Three-spin clusters in a Heisenberg magnet on a graph of seven sites and eleven bonds

Site i has spin sᵢ and spin vector Sᵢ (ħ = 1). Enclose the lowest eigenvalue E₀ of
  (a) H = S₁·S₂ + S₁·S₃ + S₂·S₃ + S₂·S₄ + S₂·S₅ + S₃·S₅ + S₃·S₆ + S₃·S₇ + S₄·S₅ + S₅·S₇ + S₆·S₇, with all spins 1/2
  (b) H = 4S₁·S₂ + 4S₁·S₃ + 4S₂·S₃ − S₂·S₄ + 4S₂·S₅ + 4S₃·S₅ + 2S₃·S₆ + 4S₃·S₇ + 2S₄·S₅ + 2S₅·S₇ − S₆·S₇, with all spins 1/2

Bounds are rounded outwards (lower ones down, upper ones up). Percentages come from the rounded numbers as printed.

(a) Giving each term its own lowest eigenvalue, E₀ ≥ −33/4. On the doublets of three spins ½, the swaps 2Sᵢ·Sⱼ + ½ act as reflections in mirrors 60° apart. So a cluster with couplings u, v, w has the levels −(u + v + w)/4 ± R/2, with R² = u² + v² + w² − uv − uw − vw, and a quartet at (u + v + w)/4. Split H into these parts:
  S₁·S₂ + S₁·S₃ + S₂·S₃ has R² = 1 + 1 + 1 − 1 − 1 − 1 = 0, minimum −3/4
  S₂·S₄ + S₂·S₅ + S₄·S₅ has R² = 0, minimum −3/4
  S₃·S₅ + S₅·S₇ has R² = 1 + 1 − 1 = 1, minimum −1
  S₃·S₆ + S₃·S₇ + S₆·S₇ has R² = 0, minimum −3/4
So E₀ ≥ −13/4 = −3.25.

For an upper bound, take 4a + 2b − 3c + d, where a = (1,2)(3,5)(6,7), b = (1,4)(2,3)(6,7), c = (2,4)(3,6)(5,7), d = (1,4)(3,7)(5,6) are products of singlets (↑↓ − ↓↑)/√2, with the free spin up. Between two of them, Sᵢ·Sⱼ is −3/4 or 3/4 times the overlap if their bonds link i to j in an odd or even number of steps, and otherwise 0. So
  ⟨a|H|a⟩ = (3/4)(−1 − 1 − 1) = −9/4
  ⟨a|b⟩ = −1/4, ⟨a|H|b⟩ = (−3/16)(−1 + 1 − 1 + 1 + 1 − 1 + 1 − 1) = 0
  ⟨a|c⟩ = −1/4, ⟨a|H|c⟩ = (−3/16)(−1 − 1 − 1 − 1 + 1 − 1 − 1) = 15/16
  ⟨a|d⟩ = −1/4, ⟨a|H|d⟩ = (−3/16)(−1 + 1 − 1 + 1 − 1 + 1 − 1) = 3/16
  ⟨b|H|b⟩ = (3/4)(−1 − 1) = −3/2
  ⟨b|c⟩ = −1/8, ⟨b|H|c⟩ = (−3/32)(1 − 1 − 1 − 1 + 1 − 1 − 1 + 1 − 1 − 1 − 1) = 15/32
  ⟨b|d⟩ = 1/4, ⟨b|H|d⟩ = (3/16)(−1 + 1 − 1 + 1 − 1 + 1 − 1) = −3/16
  ⟨c|H|c⟩ = (3/4)(−1 − 1 − 1) = −9/4
  ⟨c|d⟩ = 1/4, ⟨c|H|d⟩ = (3/16)(1 − 1 + 1 − 1 − 1 − 1 + 1) = −3/16
  ⟨d|H|d⟩ = (3/4)(−1) = −3/4
and ⟨H⟩ = [16·(−9/4) − 24·(15/16) + 8·(3/16) + 4·(−3/2) − 12·(15/32) + 4·(−3/16) + 9·(−9/4) − 6·(−3/16) − 3/4]/[16 + 16·(−1/4) − 24·(−1/4) + 8·(−1/4) + 4 − 12·(−1/8) + 4·(1/4) + 9 − 6·(1/4) + 1] = −357/124 ≤ −2.8790.

Hence −3.25 ≤ E₀ ≤ −2.8790, a gap of 13% of the trial energy's depth below the spectrum's mean (at 0). Numerically (uncertified) E₀ ≈ −2.9308, so the lower bound has 86% of the slack.

(b) Term by term, E₀ ≥ −23. Split H into these parts:
  (8/3)S₁·S₂ + (8/3)S₁·S₃ + (8/3)S₂·S₃ has R² = 64/9 + 64/9 + 64/9 − 64/9 − 64/9 − 64/9 = 0, minimum −2
  (4/3)S₁·S₂ + (4/3)S₂·S₅ has R² = 16/9 + 16/9 − 16/9 = 16/9, minimum −4/3
  (2/3)S₁·S₃ + (2/3)S₃·S₆ has R² = 4/9 + 4/9 − 4/9 = 4/9, minimum −2/3
  (2/3)S₁·S₃ + (2/3)S₃·S₇ has R² = 4/9, minimum −2/3
  (4/3)S₂·S₃ + (4/3)S₂·S₅ + (4/3)S₃·S₅ has R² = 16/9 + 16/9 + 16/9 − 16/9 − 16/9 − 16/9 = 0, minimum −1
  −S₂·S₄ + (4/3)S₂·S₅ + (4/3)S₄·S₅ has R² = 1 + 16/9 + 16/9 + 4/3 + 4/3 − 16/9 = 49/9, minimum −19/12
  (2/3)S₃·S₅ + (2/3)S₄·S₅ has R² = 4/9, minimum −2/3
  2S₃·S₅ + 2S₃·S₇ + 2S₅·S₇ has R² = 4 + 4 + 4 − 4 − 4 − 4 = 0, minimum −3/2
  (4/3)S₃·S₆ + (4/3)S₃·S₇ − S₆·S₇ has R² = 16/9 + 16/9 + 1 − 16/9 + 4/3 + 4/3 = 49/9, minimum −19/12
The shared terms add up: 8/3 + 4/3 = 4 for S₁·S₂, S₂·S₃; 8/3 + 2/3 + 2/3 = 4 for S₁·S₃; 4/3 + 4/3 + 4/3 = 4 for S₂·S₅; 2/3 + 4/3 = 2 for S₃·S₆; 2/3 + 2 + 4/3 = 4 for S₃·S₇; 4/3 + 2/3 + 2 = 4 for S₃·S₅; 4/3 + 2/3 = 2 for S₄·S₅. So E₀ ≥ −11.

For an upper bound, take 3a + 2b + 2c + 2d, where a = (1,2)(3,7)(4,5), b = (1,4)(2,5)(3,7), c = (1,2)(3,6)(4,5), d = (1,3)(2,5)(4,6). So
  ⟨a|H|a⟩ = (3/4)(−4 − 4 − 2) = −15/2
  ⟨a|b⟩ = 1/2, ⟨a|H|b⟩ = (3/8)(−4 − 1 − 4 − 4 − 2) = −45/8
  ⟨a|c⟩ = 1/2, ⟨a|H|c⟩ = (3/8)(−4 − 2 − 4 − 2 − 1) = −39/8
  ⟨a|d⟩ = 1/8, ⟨a|H|d⟩ = (3/32)(−4 − 4 + 4 − 1 − 4 − 4 − 2 − 4 − 2 + 2 − 1) = −15/8
  ⟨b|H|b⟩ = (3/4)(−4 − 4) = −6
  ⟨b|c⟩ = 1/4, ⟨b|H|c⟩ = (3/16)(−4 − 1 − 4 − 2 − 4 − 2 − 1) = −27/8
  ⟨b|d⟩ = 1/4, ⟨b|H|d⟩ = (3/16)(−4 − 4 − 2 − 4 − 1) = −45/16
  ⟨c|H|c⟩ = (3/4)(−4 − 2 − 2) = −6
  ⟨c|d⟩ = 1/4, ⟨c|H|d⟩ = (3/16)(−4 − 4 + 4 − 1 − 4 − 4 − 2 − 2) = −51/16
  ⟨d|H|d⟩ = (3/4)(−4 − 4) = −6
and ⟨H⟩ = [9·(−15/2) + 12·(−45/8) + 12·(−39/8) + 12·(−15/8) + 4·(−6) + 8·(−27/8) + 8·(−45/16) + 4·(−6) + 8·(−51/16) + 4·(−6)]/[9 + 12·(1/2) + 12·(1/2) + 12·(1/8) + 4 + 8·(1/4) + 8·(1/4) + 4 + 8·(1/4) + 4] = −242/27 ≤ −8.9629.

Hence −11 ≤ E₀ ≤ −8.9629, a gap of 23% of the trial energy's depth below the spectrum's mean (at 0). Numerically E₀ ≈ −9.2110, so the lower bound has 88% of the slack.